Sharing the field among bonds: the XYZ model in a field on an infinite chain with third-neighbour bonds

Each site has a spin ½ with Pauli matrices X, Y, Z, and a string is a product of these. H is the sum of h over all shifts of the site numbers. Enclose the ground-state energy per site, e₀, for
  (a) h = −9X₁X₂ − Y₁Y₂ − 10X₁X₄ − 2Y₁Y₄ − Z₁Z₄ − 12Z₁
  (b) h = −4X₁X₂ − Y₁Y₂ − 4X₁X₄ − Y₁Y₄ − 8Z₁
  (c) h = −3X₁X₂ − 5X₁X₄ + Z₁Z₄ − 8Z₁
  (d) h = −4X₁X₂ − 4X₁X₄ − Y₁Y₄ − Z₁Z₄ − Z₁

Bounds are rounded outwards (lower ones down, upper ones up). Percentages come from the rounded numbers as printed.

(a) Giving each term its own lowest eigenvalue, e₀ ≥ −35. On one bond, ZZ = q = ±1 is conserved, so YY = −qXX and the second Z is q times the first. That leaves two anticommuting strings, so xXX + yYY + zZZ with fields −b and −b′ has the lowest level qz − √((x − qy)² + (b + qb′)²), listed below for q = 1 and then −1. Each site's field may be divided among its bonds so as to raise the total. Split h, up to shifts, into the left sides of
  −9X₁X₂ − Y₁Y₂ − 3Z₁ − 3Z₂ ≥ min(−√(8² + 6²), −√(10² + 0²)) = −10
  −10X₁X₄ − 2Y₁Y₄ − Z₁Z₄ − 3Z₁ − 3Z₄ ≥ min(−1 − √(8² + 6²), 1 − √(12² + 0²)) = −11
So e₀ ≥ −21.

Both values of q tie on every bond, as these fields are tuned to make a product state exact. With ⟨Z⟩ = 1/3 and ⟨X⟩ = 2√2/3 on every site, ⟨h⟩ = −19·(8/9) − 1/9 − 12·(1/3) = −21. The bounds meet, so e₀ = −21.

(b) Term by term, e₀ ≥ −18. Split h, up to shifts, into the left sides of
  −4X₁X₂ − Y₁Y₂ − 2Z₁ − 2Z₂ ≥ min(−√(3² + 4²), −√(5² + 0²)) = −5
  −4X₁X₄ − Y₁Y₄ − 2Z₁ − 2Z₄ ≥ −5
So e₀ ≥ −10.

With ⟨Z⟩ = 1/2 and ⟨X⟩ = √3/2 on every site, ⟨h⟩ = −8·(3/4) − 8·(1/2) = −10. The bounds meet, so e₀ = −10.

(c) Term by term, e₀ ≥ −17. Split h, up to shifts, into the left sides of
  −3X₁X₂ − (3/2)Z₁ − (3/2)Z₂ ≥ min(−√(3² + 3²), −√(3² + 0²)) = −3√2
  −5X₁X₄ + Z₁Z₄ − (5/2)Z₁ − (5/2)Z₄ ≥ min(1 − √(5² + 5²), −1 − √(5² + 0²)) = 1 − 5√2
So e₀ ≥ 1 − 8√2 ≥ −10.3138.

For an upper bound, take these blocks side by side (unnormalized, with Z = 1 on ↑), repeated every two sites:
  5|↑⟩ + 3|↓⟩ on site 1, with ⟨X₁⟩ = 15/17, ⟨Z₁⟩ = 8/17
  5|↑⟩ + 3|↓⟩ on site 2, with ⟨X₂⟩ = 15/17, ⟨Z₂⟩ = 8/17
A term's mean is the product of its parts' means in the blocks. The terms of h and of its shift by 1 give e₀ ≤ [−3·(15/17)·(15/17) − 5·(15/17)·(15/17) + (8/17)·(8/17) − 8·(8/17) − 3·(15/17)·(15/17) − 5·(15/17)·(15/17) + (8/17)·(8/17) − 8·(8/17)]/2 = −2824/289 ≤ −9.7716.

Hence −10.3138 ≤ e₀ ≤ −9.7716, a gap of 5.5% of the trial energy's depth below the spectrum's mean (at 0). A ring of 12 sites gives −9.786 (uncertified).

(d) Term by term, e₀ ≥ −11. Split h, up to shifts, into the left sides of
  −4X₁X₂ − (1/2)Z₂ ≥ min(−√(4² + (1/2)²), −√(4² + (1/2)²)) = −√65/2
  −4X₁X₄ − Y₁Y₄ − Z₁Z₄ − (1/2)Z₁ ≥ min(−1 − √(3² + (1/2)²), 1 − √(5² + (1/2)²)) = −1 − √37/2
So e₀ ≥ −1 − √37/2 − √65/2 ≥ −8.0726.

For an upper bound, take the uniform mixture with X₁X₂ = X₂X₃ = 1, repeated every two sites. Only products of the fixed strings have nonzero means, so ⟨X₁X₄⟩ = ⟨X₂X₅⟩ = 1, ⟨Y₁Y₄⟩ = ⟨Z₁Z₄⟩ = ⟨Z₁⟩ = ⟨Y₂Y₅⟩ = ⟨Z₂Z₅⟩ = ⟨Z₂⟩ = 0. The terms of h and of its shift by 1 give e₀ ≤ [−4 − 4 − 4 − 4]/2 = −8.

Hence −8.0726 ≤ e₀ ≤ −8, a gap of 0.91% of the trial energy's depth below the spectrum's mean (at 0). A ring of 12 sites gives −8.036.